Weighted Anderson clusters for the spin-½ Heisenberg cross-coupled ladder with ring exchange

Each cell n ∈ ℤ has spins aₙ and bₙ of length ½ (ħ = 1), and

H = Σₙ [aₙ·aₙ₊₁ + bₙ·bₙ₊₁ + 0.5 [aₙ·bₙ + R(aₙ, bₙ, bₙ₊₁, aₙ₊₁)] + aₙ·bₙ₊₁ + bₙ·aₙ₊₁],

where R is the cyclic permutation of four spins plus its inverse. Bound the ground-state energy per cell, e, by sharing each coupling among its copies in a finite cluster, equally and then optimally.

Gaps come from the printed, rounded bounds.

If the translates of K add up to H, then e is at least K's lowest level. All bounds are verified and rounded outwards. On the consecutive sites a₁, b₁, a₂, b₂ (written a₁…b₂), equal shares give

K = a₁·a₂ + b₁·b₂ + (1/4) (a₁·b₁ + a₂·b₂) + a₁·b₂ + b₁·a₂ + (1/2) R(a₁, b₁, b₂, a₂).

For total spin 0, with a₁ + b₁ of length 0 or 1, the matrix is [[1/8, √3/2], [√3/2, −19/8]]. The sectors of K begin at −(9 + 2√37)/8 ≈ −2.646 for total spin 0 (2 multiplets), −1.125 for 1 (3) and 2.125 for 2 (1). So e ≥ −2.646.

On a₁…a₃, equal shares give

K = (1/2) [a₁·a₂ + a₂·a₃ + b₁·a₂ + b₂·a₃ + R(a₁, b₁, b₂, a₂)] + b₁·b₂ + (1/4) (a₁·b₁ + a₂·b₂) + a₁·b₂.

The sectors of K begin at −2.2814 for total spin ½ (5 multiplets), −1.149 for 3/2 (4) and 2.125 for 5/2 (1). So e ≥ −2.282.

The lowest multiplet has ⟨a₁·a₂⟩ = −0.157 and ⟨a₂·a₃⟩ = −0.202; ⟨b₁·a₂⟩ = −0.68 and ⟨b₂·a₃⟩ = −0.14. To first order, moving part of a positive coupling to a copy with a higher mean raises the level, though the joint optimum need not follow this for every copy. Optimizing and rounding gives

K = 0.4 a₁·a₂ + 0.6 a₂·a₃ + b₁·b₂ − 0.4 a₁·b₁ + 0.9 a₂·b₂ + a₁·b₂ − 0.5 b₁·a₂ + 1.5 b₂·a₃ + 0.5 R(a₁, b₁, b₂, a₂).

For total spin 3/2, with a₁ + b₁, a₁ + b₁ + a₂ and a₁ + b₁ + a₂ + b₂ of lengths (0, ½, 1), (1, ½, 1), (1, 3/2, 1) or (1, 3/2, 2), the matrix is [[11/20, −47√3/120, √6/6, 0], [−47√3/120, 11/30, 11√2/60, √30/20], [√6/6, 11√2/60, −83/48, 13√15/80], [0, √30/20, 13√15/80, 13/16]]. The sectors of K begin at −1.973 for total spin ½, −1.981 for 3/2 and 2.125 for 5/2. So e ≥ −1.981. This cluster's −1.966 in the table below uses the shares before rounding.

Matrix-product states of bond dimension χ give e ≤ −1.278 (χ = 2), −1.522 (χ = 4), −1.575 (χ = 8), −1.588 (χ = 16) and −1.591 (χ = 32 to 48). For 11 of the 21 clusters tried, picked by their results, the table has the lower bound with equal shares, that level's total spin, and the bound with optimized shares. A gap is the distance to −1.591 as a fraction of that bound's depth below the infinite-temperature energy of 0.125.

cluster | spins | states | equal shares | total spin | gap | optimized | gap | time
a₁…b₂ | 4 | 16 | −2.646 | 0 | 61% | −2.646 | 61% | 0.01 s
a₁…a₃ | 5 | 32 | −2.282 | ½ | 40% | −1.966 | 22% | 0.02 s
a₁…b₃ | 6 | 64 | −1.831 | 0 | 14% | −1.777 | 11% | 0.02 s
a₁…a₄ | 7 | 128 | −1.826 | ½ | 14% | −1.777 | 11% | 0.04 s
a₁…b₄ | 8 | 256 | −1.884 | 0 | 17% | −1.777 | 11% | 0.09 s
a₁…a₅ | 9 | 512 | −1.802 | ½ | 12% | −1.713 | 7.1% | 0.3 s
a₁…b₅ | 10 | 1024 | −1.719 | 0 | 7.5% | −1.663 | 4.2% | 0.5 s
a₁…a₆ | 11 | 2048 | −1.732 | ½ | 8.2% | −1.663 | 4.2% | 3 s
a₁…a₇ | 13 | 8192 | −1.717 | ½ | 7.3% | −1.646 | 3.2% | 9 s
b₁…b₇ | 13 | 8192 | −1.717 | ½ | 7.3% | −1.646 | 3.2% | 10 s
a₁…b₇ | 14 | 16384 | −1.675 | 1 | 4.9% | −1.627 | 2.1% | 24 s

So −1.627 ≤ e ≤ −1.591. The lower bound comes from the row a₁…b₇, by a separate certificate that is not printed. Optimized, a₁…b₅ already beats the −1.675 of 14 spins with equal shares. On a₁…b₅ optimizing gains 0.056. With the rest kept equal, reweighting aₙ·aₙ₊₁, bₙ·bₙ₊₁, aₙ·bₙ₊₁ and bₙ·aₙ₊₁ alone recovers 36% of the unrounded gain; aₙ·bₙ alone, 21%; R(aₙ, bₙ, bₙ₊₁, aₙ₊₁) alone, 77% (separate gains need not add up).

On a₁…b₇, the rounded shares below, listed from left to right, prove e ≥ −1.629. This cluster's −1.627 in the table above uses the shares before rounding. At the optimum, some state of the lowest level gives all copies of a term one mean. The means are uncertified.

term | copies' means at equal shares | new shares | common mean at the optimum | trial state
aₙ·aₙ₊₁ | −0.19, −0.20, −0.20, −0.20, −0.20, −0.19 | 0.06, 0.19, 0.25, 0.25, 0.19, 0.06 | −0.205 | −0.215
bₙ·bₙ₊₁ | −0.19, −0.20, −0.20, −0.20, −0.20, −0.19 | 0.06, 0.19, 0.25, 0.25, 0.19, 0.06 | −0.205 | −0.215
aₙ·bₙ | 0.16, 0.15, 0.17, 0.15, 0.17, 0.15, 0.16 | 0.01, 0.05, 0.12, 0.13, 0.13, 0.05, 0.01 | 0.154 | 0.170
aₙ·bₙ₊₁ | −0.54, −0.33, −0.41, −0.41, −0.33, −0.54 | 0.06, 0.19, 0.25, 0.25, 0.19, 0.06 | −0.406 | −0.403
bₙ·aₙ₊₁ | −0.54, −0.33, −0.41, −0.41, −0.33, −0.54 | 0.06, 0.19, 0.25, 0.25, 0.19, 0.06 | −0.406 | −0.403
R(aₙ, bₙ, bₙ₊₁, aₙ₊₁) | −1.32, −0.72, −0.95, −0.95, −0.72, −1.32 | 0.04, 0.09, 0.12, 0.12, 0.09, 0.04 | −0.964 | −0.882

Periodic rings have the uncertified energies per cell −1.6618 for 6 cells (below [−1.627, −1.591]), −1.5366 for 7 (above) and −1.6259 for 8 (inside).

With coupling J on R(aₙ, bₙ, bₙ₊₁, aₙ₊₁), the cluster a₁…a₃ has these rounded best shares. The upper bounds use χ ≤ 16.

J | equal-share bound | shares of aₙ·aₙ₊₁ | aₙ·bₙ | bₙ·aₙ₊₁ | e ≥ | e ≤
0.25 | −1.871 | 0.6, 0.4 | −0.6, 1.1 | −0.1, 1.1 | −1.731 | −1.404
0.75 | −2.738 | 0.5, 0.5 | −0.25, 0.75 | −0.25, 1.25 | −2.363 | −1.879
1 | −3.213 | 0.5, 0.5 | −0.25, 0.75 | −0.25, 1.25 | −2.797 | −2.257
1.5 | −4.185 | 0.5, 0.5 | −0.25, 0.75 | −0.25, 1.25 | −3.767 | −3.049